Four electrons in a tilted lattice of four wells, in one dimension

Four electrons (ħ = m = 1) move in the continuum between hard walls at x = ±4, in the potential v(x) = cos(πx) + 0.1x. They have the softened Coulomb repulsion w(r) = 1/√(r² + 0.0625). E is the lowest singlet, and E′ the lowest triplet.

Bounds, including those on w, one-electron levels and Onsager's cost, are rounded outwards (lower ones down, upper ones up). Gaps come from the printed numbers.

The lowest one-electron levels are:
orbital | free wavenumber | energy to first order in v | certified at least
1 | (1/8)π | 0.077 + 0 | −0.116
2 | (1/4)π | 0.308 + 0 | 0.175
3 | (3/8)π | 0.694 + 0 | 0.443
4 | (1/2)π | 1.234 − 0.500 | 0.836
Dropping w gives E ≥ −2 × 0.116 + 2 × 0.175 = 0.118, and w ≥ w(8) ≥ 0.124 for each of six pairs raises that to 0.862.

Onsager: w is positive definite, so the four electrons with countercharges 0.7, 0.7, 0.7 and 0.6 at −3, −1, 1 and 2.75 have energy ≥ 0, self-terms included. In place of their repulsion, v gains 0.7w(|x + 3|) + 0.7w(|x + 1|) + 0.7w(|x − 1|) + 0.6w(|x − 2.75|), at a cost of ½(4 + 0.7² + 0.7² + 0.7² + 0.6²)w(0) + 0.42w(1.75) + 0.98w(2) + 0.42w(3.75) + 0.49w(4) + 0.42w(5.75) ≤ 12.691. The new levels give E ≥ 2 × 2.313 + 2 × 2.631 − 12.691 = −2.803, worse than dropping w.

A preliminary trial state gives E ≤ 3.6. Bazley's inequality w ≥ P[P(w + c)⁻¹P]⁻¹P − c holds for any projection P and shift c > 0. If P keeps the orbital products with energy under the cutoff 3.6 + 6c, all others stay at or above 3.6, and a finite matrix gives the bound. Projected singly, the pairs in the orbitals (1,1,2,2), even or odd under exchange, would trade means for harmonic means:
pair | number | ⟨w⟩ | 1/⟨1/(w + 0.3)⟩ − 0.3
(1,1) even | 1 | 1.286 | 0.824
(1,2) odd | 3 | 0.823 − 0.393 ≈ 0.430 | 0.376
(1,2) even | 1 | 0.823 + 0.393 ≈ 1.216 | 0.730
(2,2) even | 1 | 1.073 | 0.555
First order is about 0.118 + 1.286 + 3 × 0.430 + 1.216 + 1.073 ≈ 4.983. The cutoff 5.4 keeps 95 singlets and gives 3.537. The best trial state's main configurations in the first eight orbitals have these uncertified weights.
orbitals | energy | in that matrix's lowest state | in the best trial state
(1,1,2,4) | −2 × 0.116 + 0.175 + 0.836 = 0.779 | 0.2377 | 0.2295
(1,1,2,3) | −2 × 0.116 + 0.175 + 0.443 = 0.386 | 0.2377 | 0.2272
(1,1,2,2) | −2 × 0.116 + 2 × 0.175 = 0.118 | 0.2251 | 0.1980
(2,2,3,3) | 2 × 0.175 + 2 × 0.443 = 1.236 | 0.0675 | 0.0759
(1,1,4,4) | −2 × 0.116 + 2 × 0.836 = 1.440 | 0.0458 | 0.0532
(1,2,3,3) | −0.116 + 0.175 + 2 × 0.443 = 0.945 | 0.0504 | 0.0523
(2,3,3,4) | 0.175 + 2 × 0.443 + 0.836 = 1.897 | 0.0412 | 0.0495
all others | – | 0.0946 | 0.1144

Rayleigh–Ritz gives upper bounds, and gaps are relative to w's effect, 3.47.
c | cutoff | states | lower | upper | gap | time
0.3 | 5.4 | 95 | 3.537 | 3.601 | 1.8% | 0.16 s
1 | 9.6 | 307 | 3.568 | 3.586 | 0.52% | 0.23 s
2 | 15.6 | 837 | 3.5769 | 3.5838 | 0.20% | 1.0 s
So 3.5769 ≤ E ≤ 3.5838. The trial state has ⟨Σw⟩ ≈ 2.72 and largest natural occupations 1.614, 1.470, 0.540, 0.365.

The same method encloses the other states.
state | bound without w | main orbitals and weight | lower | upper | minus E
lowest triplet | 0.386 | (1,1,2,4), 38% | 3.6530 | 3.6586 | [0.0692, 0.0817]
lowest quintet | 1.338 | (1,2,3,4), 98% | 3.83285 | 3.83317 | [0.24905, 0.25627]
The ratio of the quintet's excitation energy to the triplet's lies in [3.04, 3.71].

Other repulsions give:
w | E | E′ − E
0.1/√(r² + 0.0625) | [0.5861, 0.5876] | [0.2296, 0.2323]
0.25/√(r² + 0.0625) | [1.2179, 1.2230] | [0.1845, 0.1972]
0.5/√(r² + 0.0625) | [2.1097, 2.1176] | [0.1274, 0.1463]
1.5/√(r² + 0.0625) | [4.8871, 4.8936] | [0.0368, 0.0529]